Lowest level of a quantum-well structure with 350 meV barriers

In this cross-section the outer rectangles reach to infinity. The inner columns are 6, 4 and 6 nm wide, and the inner rows, from the top, 6 and 5 nm high.

  1   [2]   3   [4]   5
  6   [7]  [8]  [9] [10]
[11] [12] [13] [14] [15]
 16   17   18  [19]  20

Brackets mark the well material, with V = 0 and effective mass m = 0.067. Elsewhere V = 350 meV and m = 0.1. Bound the lowest level E of −∇·c∇ + V in the plane, where c = (38.1/m) meV·nm², and its binding energy below the continuum of the quantum wells. Then bound the probabilities of some well-occupied rectangles.

Bounds, including those on the binding energy and probabilities, are rounded outwards (lower ones down, upper ones up). Gaps, binding energies and the probabilities' ranges come from the printed bounds.

In meV and nm, c = 568.7 in the well and 381.0 outside. Motion along any one column or row costs at least that line's one-dimensional lowest level ε.

line | well widths | ε ≥
column 1, 6, 11, 16 | 5 nm | 84.8
column 2, 7, 12, 17 | unbounded | 0
column 3, 8, 13, 18 | 11 nm | 28.1
column 4, 9, 14, 19 | unbounded | 0
column 5, 10, 15, 20 | 11 nm | 28.1
row 1, 2, 3, 4, 5 | 6 nm and 6 nm | 66.2
row 6, 7, 8, 9, 10 | unbounded | 0
row 11, 12, 13, 14, 15 | unbounded | 0
row 16, 17, 18, 19, 20 | 6 nm | 67.4

The outermost lines put the continuum's edge between 28.1636 and 28.1637. With ε as the potential along the other axis, and the smaller c throughout, the adiabatic bound is E ≥ 15.4 by columns and 14.7 by rows. Hard walls around an 11 nm strip give E ≤ 568.7×π²/121 ≤ 46.4, too high to show binding.

Hersch's method gives each shared border its own number p, and adds p∫ψ² over that border to the energy on one side and −p∫ψ² on the other, which changes nothing in total. Each rectangle then separates into intervals with these Robin coefficients at their ends (c∂ψ/∂n + pψ = 0), and E is at least the lowest rectangle's level. The table gives each interval's two coefficients and its ground state, with rounded constants and coordinates measured within the rectangle, and adds up the exact levels, each rounded down.

rectangle | x ends: ground state | y ends: ground state | level ≥
1 | (open, −350): exp(0.919x) | (−16, open): exp(−0.0420y) | 350 − 321.6 − 0.7 = 27.7
2 | (350, 190): sin(0.318x + 0.48) | (−134, open): exp(−0.236y) | 57.3 − 31.6 = 25.7
3 | (−190, −240): cosh(0.671x − 0.96) | (−240, open): exp(−0.630y) | 350 − 171.6 − 151.2 = 27.2
4 | (240, 156): cos(0.289x − 0.97) | (−112, open): exp(−0.197y) | 47.3 − 22.1 = 25.2
5 | (−156, open): exp(−0.409x) | (−314, open): exp(−0.824y) | 350 − 63.9 − 258.8 = 27.3
6 | (open, −322): exp(0.845x) | (−138, 16): cosh(0.369(6−y) + 0.11) | 350 − 272.2 − 52.0 = 25.8
7 | (322, −52): sin(0.117x + 0.20) | (12, 134): cos(0.175y − 0.12) | 7.8 + 17.4 = 25.2
8 | (52, −36): sin(0.0346x + 0.36) | (16, 240): sin(0.208(6−y) + 0.46) | 0.6 + 24.5 = 25.1
9 | (36, 30): cos(0.135x − 0.44) | (8, 112): cos(0.162y − 0.087) | 10.3 + 14.8 = 25.1
10 | (−30, open): exp(−0.0528x) | (14, 314): sin(0.218(6−y) + 0.38) | −1.6 + 27.0 = 25.4
11 | (open, −148): exp(0.260x) | (336, 138): sin(0.336y + 0.52) | −38.6 + 64.1 = 25.5
12 | (148, −70): sinh(0.0850x + 0.34) | (360, −12): sin(0.227y + 0.34) | −4.2 + 29.2 = 25.0
13 | (70, −40): sin(0.0650x + 0.49) | (258, −16): sin(0.203y + 0.42) | 2.4 + 23.3 = 25.7
14 | (40, 30): cos(0.139x − 0.47) | (110, −8): cos(0.159y − 0.88) | 10.9 + 14.3 = 25.2
15 | (−30, open): exp(−0.0528x) | (316, −14): sin(0.217y + 0.37) | −1.6 + 26.7 = 25.1
16 | (open, −100): exp(0.262x) | (open, −336): exp(0.882y) | 350 − 26.3 − 296.4 = 27.3
17 | (100, 32): cos(0.212x − 0.89) | (open, −360): exp(0.945y) | 350 + 17.0 − 340.2 = 26.8
18 | (−32, −234): cosh(0.625x − 0.14) | (open, −258): exp(0.677y) | 350 − 148.9 − 174.8 = 26.3
19 | (234, 154): cos(0.287x − 0.96) | (open, −110): exp(0.193y) | 46.7 − 21.3 = 25.4
20 | (−154, open): exp(−0.404x) | (open, −316): exp(0.829y) | 350 − 62.3 − 262.1 = 25.6

Hence E ≥ 25.0, set by rectangle 12. Subdividing tightens this. Each row below uses the optimal p on its grid for the lower bound, and Rayleigh–Ritz with piecewise biquadratic functions for the upper one. Those end in exponential tails.

parts per inner side | per open side | numbers p | lower | upper | gap/binding | time
1 | 1 | 31 | 25.35 | 30.91 | 361% | 6 ms
2 | 2 | 142 | 26.34 | 26.82 | 31% | 20 ms
4 | 4 | 604 | 26.53 | 26.64 | 7.1% | 60 ms
8 | 8 | 2488 | 26.600 | 26.626 | 1.7% | 0.3 s
16 | 17 | 10676 | 26.6182 | 26.6246 | 0.42% | 2.0 s

It binds by 1.5390 to 1.5455 meV (the table divides by the first), where the adiabatic bound allows 12.8 and the certificate 3.2.

Add a potential ±v where the ground state has probability P. As a trial state it gives E(±v) ≤ E ± vP, so with E ≤ 26.6246, Hersch's lower bounds on E(+v) and E(−v) confine P.

place | v | E(+v) ≥ | E(−v) ≥ | proved range of P | best trial state
10 | 1 | 26.8487 | 26.3323 | 22.4% to 29.3% | 25.9%
15 | 2 | 26.9662 | 26.1875 | 17.0% to 21.9% | 19.5%
9 | 2 | 26.9232 | 26.2531 | 14.9% to 18.6% | 16.7%
14 | 2 | 26.8501 | 26.3345 | 11.2% to 14.6% | 12.9%
the barrier | 5 | 26.6833 | 26.5159 | 1.1% to 2.2% | 1.7%